Three lower bounds compared for a well between two plateaus

A particle on the line has H = −d²/dx² + V with V = −4 tanh⁴x − 2 tanh³x + 12 tanh²x (ħ²/2m = 1). E₀ is its lowest energy. Bound E₀ by a solvable potential, by a factorization and by Temple's inequality.

Bounds are rounded outwards (lower ones down, upper ones up), and energy variances are rounded up. Gaps, percentages and ratios of misses come from the rounded numbers as printed.

Put t = tanh x ∈ (−1, 1), so that t′ = 1 − t² and V = −4t⁴ − 2t³ + 12t², which tends to 10 on the left and 6 on the right.

The Rosen–Morse potential V₀ = 176t²/25 − 33t/25 has levels eₙ = 176/25 − (11/5 − n)² − (1089/2500)/(11/5 − n)² while 11/5 − n > √66/10, and a continuum from 143/25. Since
  V − V₀ + 17/200 = −4t⁴ − 2t³ + 124t²/25 + 33t/25 + 17/200 = (t + 1/8)²[(1 − t)(4t + 5) + 83/880] + (49/275)(t + 39/224)² ≥ 0
min–max gives E₀ ≥ 211/100 − 17/200 = 81/40.

For real W(x), integrating ‖ψ′ + Wψ‖² by parts gives H = A†A + U, with A = d/dx + W and U = V + W′ − W². As A†A ≥ 0, E₀ ≥ inf U, and a number lies under U if the difference can be written with no negative term. With W = bt³ + at, U = −b²t⁶ − (2ab + 3b + 4)t⁴ − 2t³ + (−a² − a + 3b + 12)t² + a, and inf U is largest near a = 2.58 and b = −0.738. For W = 31t/12 − 5t³/6,
  W′ = 5t⁴/2 − 61t²/12 + 31/12 and W² = 25t⁶/36 − 155t⁴/36 + 961t²/144
  U = −25t⁶/36 + 101t⁴/36 − 2t³ + 35t²/144 + 31/12
  U − 327/128 = (t − 1/2)²[(11/24)(t + 1/2)² + t²(1 − t)(25t/36 + 25/18) + 7t²/16] + t²/64 ≥ 0
so E₀ ≥ 327/128 > 2.5546.

Let E₁ be the bottom of the rest of the spectrum. The Rosen–Morse potential V₀ = 70t²/9 − 14t/9 has levels eₙ = 70/9 − (7/3 − n)² − (49/81)/(7/3 − n)² while 7/3 − n > √7/3, and a continuum from 56/9. Since
  V − V₀ + 2/9 = −4t⁴ − 2t³ + 38t²/9 + 14t/9 + 2/9 = (1 − t)[(t + 1/5)²(4t + 4094/945) + (64/945)(t − 17/20)²] ≥ 0
min–max gives E₁ ≥ 815/144 − 2/9 = 87/16 > 16/3. If E₁ ≥ ρ, then (H − E₀)(H − ρ) ≥ 0, so a state of mean energy η < ρ and variance σ² gives Temple's bounds η − σ²/(ρ − η) ≤ E₀ ≤ η.

For ψ = (1 − 3t/8)φ with φ = e^(x/2) (sech x)^(5/2), (H − 3)ψ = (3t⁵/2 − 13t⁴/4 − 19t³/32 + 31t²/16 + 5t/32 − 3/8)φ. Averaging over the normalized φ², (n + 5)⟨tⁿ⁺¹⟩ = n⟨tⁿ⁻¹⟩ + ⟨tⁿ⟩, so ⟨t⟩ = 1/5, ⟨t²⟩ = 1/5, ⟨t³⟩ = 3/35, ⟨t⁴⟩ = 3/35, ⟨t⁵⟩ = 1/21, ⟨t⁶⟩ = 1/21, ⟨t⁷⟩ = 1/33, ⟨t⁸⟩ = 1/33, ⟨t⁹⟩ = 3/143 and ⟨t¹⁰⟩ = 3/143. Then
  ‖ψ‖² = ⟨9t²/64 − 3t/4 + 1⟩ = 9/320 − 3/20 + 1 = 281/320
  (ψ, (H − 3)ψ) = ⟨−9t⁶/16 + 87t⁵/32 − 775t⁴/256 − 169t³/128 + 481t²/256 + 19t/64 − 3/8⟩ = −3/112 + 29/224 − 465/1792 − 507/4480 + 481/1280 + 19/320 − 3/8 = −47/224
  ‖(H − 3)ψ‖² = ⟨9t¹⁰/4 − 39t⁹/4 + 281t⁸/32 + 619t⁷/64 − 12055t⁶/1024 − 1137t⁵/256 + 3075t⁴/512 + 269t³/256 − 1463t²/1024 − 15t/128 + 9/64⟩ = 27/572 − 9/44 + 281/1056 + 619/2112 − 12055/21504 − 379/1792 + 1845/3584 + 807/8960 − 1463/5120 − 3/128 + 9/64 = 3847/58240
so η = 3 + (−47/224)/(281/320) = 5431/1967 and σ² = (3847/58240)/(281/320) − (470/1967)² < 0.0182. Thus E₀ ≥ 5431/1967 − 0.0182/(16/3 − 5431/1967) > 2.7539.

So 2.7539 ≤ E₀ ≤ 2.7611, a gap of 0.26% of the zero-point energy. Numerically (uncertified) E₀ ≈ 2.75953. On the same scale the lower bounds 2.0250, 2.5546 and 2.7539 miss it by 27%, 7.4% and 0.20%, and the upper by 0.057%. Here Temple's inequality comes 0.20493/0.00563 ≈ 36 times closer than the factorization.